The minimal polynomial of seven Pauli strings on two qubits

Each site has a spin ½ with Pauli matrices X, Y, Z, and a string is a product of these. Without writing a matrix, find the lowest eigenvalue E₀ of
  (a) H = 3Y₁ − Z₁X₂ − X₁Z₂ + 3Z₁Z₂ − Y₁Z₂ − 3X₁Y₂ − 2Y₁Y₂
  (b) H = Y₁ − Z₁X₂ + X₁Z₂ + Z₁Z₂ + Y₁Z₂ − X₁Y₂ + Y₁Y₂
  (c) H = −Y₁ − 2Z₁X₂ − X₁Z₂ − Z₁Z₂ + Y₁Z₂ − X₁Y₂ + 2Y₁Y₂

Bounds are rounded outwards (lower ones down, upper ones up). Percentages come from the rounded numbers as printed, and are rounded up.

(a) In H², only commuting pairs leave cross terms:
  2(3Y₁)(−Y₁Z₂) = −6Z₂
  2(3Y₁)(−2Y₁Y₂) = −12Y₂
  2(−Z₁X₂)(−X₁Z₂) = 2Y₁Y₂
  2(−Z₁X₂)(−Y₁Z₂) = −2X₁Y₂
  2(−Z₁X₂)(−3X₁Y₂) = −6Y₁Z₂
  2(−Z₁X₂)(−2Y₁Y₂) = 4X₁Z₂
  2(−X₁Z₂)(−2Y₁Y₂) = 4Z₁X₂
  2(3Z₁Z₂)(−3X₁Y₂) = −18Y₁X₂
  2(3Z₁Z₂)(−2Y₁Y₂) = 12X₁X₂
  2(−Y₁Z₂)(−3X₁Y₂) = −6Z₁X₂
Multiplying on,
  H² = 34 + 12X₁X₂ + 4X₁Z₂ − 6Z₂ − 12Y₂ + 2Y₁Y₂ − 2X₁Y₂ − 6Y₁Z₂ − 2Z₁X₂ − 18Y₁X₂
  H³ = 6 + 132Y₁ − 64Z₁X₂ − 32X₁Z₂ + 180Z₁Z₂ − 60Y₁Z₂ − 164X₁Y₂ − 142Y₁Y₂ + 6Y₂ − 30Z₁Y₂ − 18Z₂ − 18Z₁ − 54X₂ + 42X₁ − 6X₁X₂ − 6Y₁X₂
  H⁴ = 1868 + 816X₁X₂ + 24Z₁Z₂ + 264X₁Z₂ − 408Z₂ − 816Y₂ + 120Y₁Y₂ − 160X₁Y₂ − 416Y₁Z₂ + 24Y₁ − 144Z₁X₂ − 1224Y₁X₂

Try H⁴ = a + bH + cH² + dH³. Four of the coefficients require
  Z₁Y₂: −30d = 0
  Y₁: 3b + 132d = 24
  X₁X₂: 12c − 6d = 816
  constant: a + 34c + 6d = 1868
The only solution is a = −444, b = 8, c = 68, d = 0, and it fits every string. No lower degree works, so the eigenvalues are exactly the roots of x⁴ − 68x² − 8x + 444. At x = −7.72 − u, it is u⁴ + 30.88u³ + 289.5904u² + 798.47…u + 5.03…, which has no zero for u ≥ 0, and at x = −7.71 it has the other sign, about −2.92. So the lowest root lies between −7.72 and −7.71.

For comparison, take the state (unnormalized, with Z = 1 on ↑):
  (2 + i)|↑↑⟩ + 7|↑↓⟩ + (4 − 4i)|↓↑⟩ + (−2 − 2i)|↓↓⟩ on sites 1 and 2, with ⟨Y₁⟩ = −26/47, ⟨X₁Y₂⟩ = 26/47, ⟨X₁Z₂⟩ = 18/47, ⟨Y₁Y₂⟩ = 34/47, ⟨Y₁Z₂⟩ = 2/47, ⟨Z₁X₂⟩ = 14/47, ⟨Z₁Z₂⟩ = −34/47
This gives ⟨H⟩ = 3·(−26/47) − 14/47 − 18/47 + 3·(−34/47) − 2/47 − 3·(26/47) − 2·(34/47) = −360/47 ≤ −7.6595. So −7.72 ≤ E₀ ≤ −7.71, and that state misses at most 0.79% of E₀.

(b) The cross terms are
  2(Y₁)(Y₁Z₂) = 2Z₂
  2(Y₁)(Y₁Y₂) = 2Y₂
  2(−Z₁X₂)(X₁Z₂) = −2Y₁Y₂
  2(−Z₁X₂)(Y₁Z₂) = 2X₁Y₂
  2(−Z₁X₂)(−X₁Y₂) = −2Y₁Z₂
  2(−Z₁X₂)(Y₁Y₂) = −2X₁Z₂
  2(X₁Z₂)(Y₁Y₂) = 2Z₁X₂
  2(Z₁Z₂)(−X₁Y₂) = −2Y₁X₂
  2(Z₁Z₂)(Y₁Y₂) = −2X₁X₂
  2(Y₁Z₂)(−X₁Y₂) = 2Z₁X₂
Multiplying on,
  H² = 7 − 2X₁X₂ − 2X₁Z₂ + 2Z₂ + 2Y₂ − 2Y₁Y₂ + 2X₁Y₂ − 2Y₁Z₂ + 4Z₁X₂ − 2Y₁X₂
  H³ = −12 + 11Y₁ − 15Z₁X₂ + 13X₁Z₂ + 11Z₁Z₂ + 15Y₁Z₂ − 15X₁Y₂ + 17Y₁Y₂ − 2Y₂ − 2Z₂ + 2Z₁ − 2X₂ + 2X₁X₂ + 2Y₁X₂
  H⁴ = 97 − 28X₁X₂ − 16Z₁Z₂ − 44X₁Z₂ + 28Z₂ + 28Y₂ − 44Y₁Y₂ + 44X₁Y₂ − 44Y₁Z₂ − 16Y₁ + 72Z₁X₂ − 28Y₁X₂

Try H⁴ = a + bH + cH² + dH³. Four of the coefficients require
  Z₁: 2d = 0
  Y₁: b + 11d = −16
  X₁X₂: −2c + 2d = −28
  constant: a + 7c − 12d = 97
The only solution is a = −1, b = −16, c = 14, d = 0, which fits every string and gives x⁴ − 14x² + 16x + 1. At x = −4.22 − u, it is u⁴ + 16.88u³ + 92.8504u² + 166.44…u + 1.30…, and at x = −4.21 it is about −0.35. So the lowest root lies between −4.22 and −4.21.

For comparison, take the state:
  (2 − 4i)|↑↑⟩ + (3 − 3i)|↑↓⟩ − 6|↓↑⟩ + (3 − i)|↓↓⟩ on sites 1 and 2, with ⟨Y₁⟩ = −3/7, ⟨X₁Y₂⟩ = 2/3, ⟨X₁Z₂⟩ = −4/7, ⟨Y₁Y₂⟩ = −2/3, ⟨Y₁Z₂⟩ = −5/7, ⟨Z₁X₂⟩ = 6/7, ⟨Z₁Z₂⟩ = −2/7
This gives ⟨H⟩ = −3/7 − 6/7 − 4/7 − 2/7 − 5/7 − 2/3 − 2/3 = −88/21 ≤ −4.1904. So −4.22 ≤ E₀ ≤ −4.21, and that state misses at most 0.71% of E₀.

(c) The cross terms are
  2(−Y₁)(Y₁Z₂) = −2Z₂
  2(−Y₁)(2Y₁Y₂) = −4Y₂
  2(−2Z₁X₂)(−X₁Z₂) = 4Y₁Y₂
  2(−2Z₁X₂)(Y₁Z₂) = 4X₁Y₂
  2(−2Z₁X₂)(−X₁Y₂) = −4Y₁Z₂
  2(−2Z₁X₂)(2Y₁Y₂) = −8X₁Z₂
  2(−X₁Z₂)(2Y₁Y₂) = −4Z₁X₂
  2(−Z₁Z₂)(−X₁Y₂) = 2Y₁X₂
  2(−Z₁Z₂)(2Y₁Y₂) = 4X₁X₂
  2(Y₁Z₂)(−X₁Y₂) = 2Z₁X₂
Multiplying on,
  H² = 13 + 4X₁X₂ − 8X₁Z₂ − 2Z₂ − 4Y₂ + 4Y₁Y₂ + 4X₁Y₂ − 4Y₁Z₂ − 2Z₁X₂ + 2Y₁X₂
  H³ = 12 − 23Y₁ − 54Z₁X₂ − 25X₁Z₂ − 23Z₁Z₂ + 21Y₁Z₂ − 21X₁Y₂ + 52Y₁Y₂ − 4Y₂ + 6Z₁Y₂ + 4Z₂ + 2Z₁ − 2X₂ + 6X₁ + 4X₁X₂ − 4Y₁X₂
  H⁴ = 325 + 104X₁X₂ − 16Z₁Z₂ − 224X₁Z₂ − 52Z₂ − 104Y₂ + 136Y₁Y₂ + 88X₁Y₂ − 88Y₁Z₂ − 16Y₁ − 84Z₁X₂ + 52Y₁X₂

Try H⁴ = a + bH + cH² + dH³. Four of the coefficients require
  Z₁Y₂: 6d = 0
  Y₁: −b − 23d = −16
  X₁X₂: 4c + 4d = 104
  constant: a + 13c + 12d = 325
The only solution is a = −13, b = 16, c = 26, d = 0, which fits every string and gives x⁴ − 26x² − 16x + 13. At x = −4.7 − u, it is u⁴ + 18.8u³ + 106.54u² + 186.892u + 1.8281, and at x = −4.69 it is about −0.030. So the lowest root lies between −4.7 and −4.69.

For comparison, take the state:
  (3 − 4i)|↑↑⟩ + (1 − 5i)|↑↓⟩ + (−3 + i)|↓↑⟩ + 7|↓↓⟩ on sites 1 and 2, with ⟨Y₁⟩ = 26/55, ⟨X₁Y₂⟩ = 42/55, ⟨X₁Z₂⟩ = −4/11, ⟨Y₁Y₂⟩ = −29/55, ⟨Y₁Z₂⟩ = −4/5, ⟨Z₁X₂⟩ = 4/5, ⟨Z₁Z₂⟩ = 19/55
This gives ⟨H⟩ = −26/55 − 2·(4/5) + 4/11 − 19/55 − 4/5 − 42/55 + 2·(−29/55) = −257/55 ≤ −4.6727. So −4.7 ≤ E₀ ≤ −4.69, and that state misses at most 0.59% of E₀.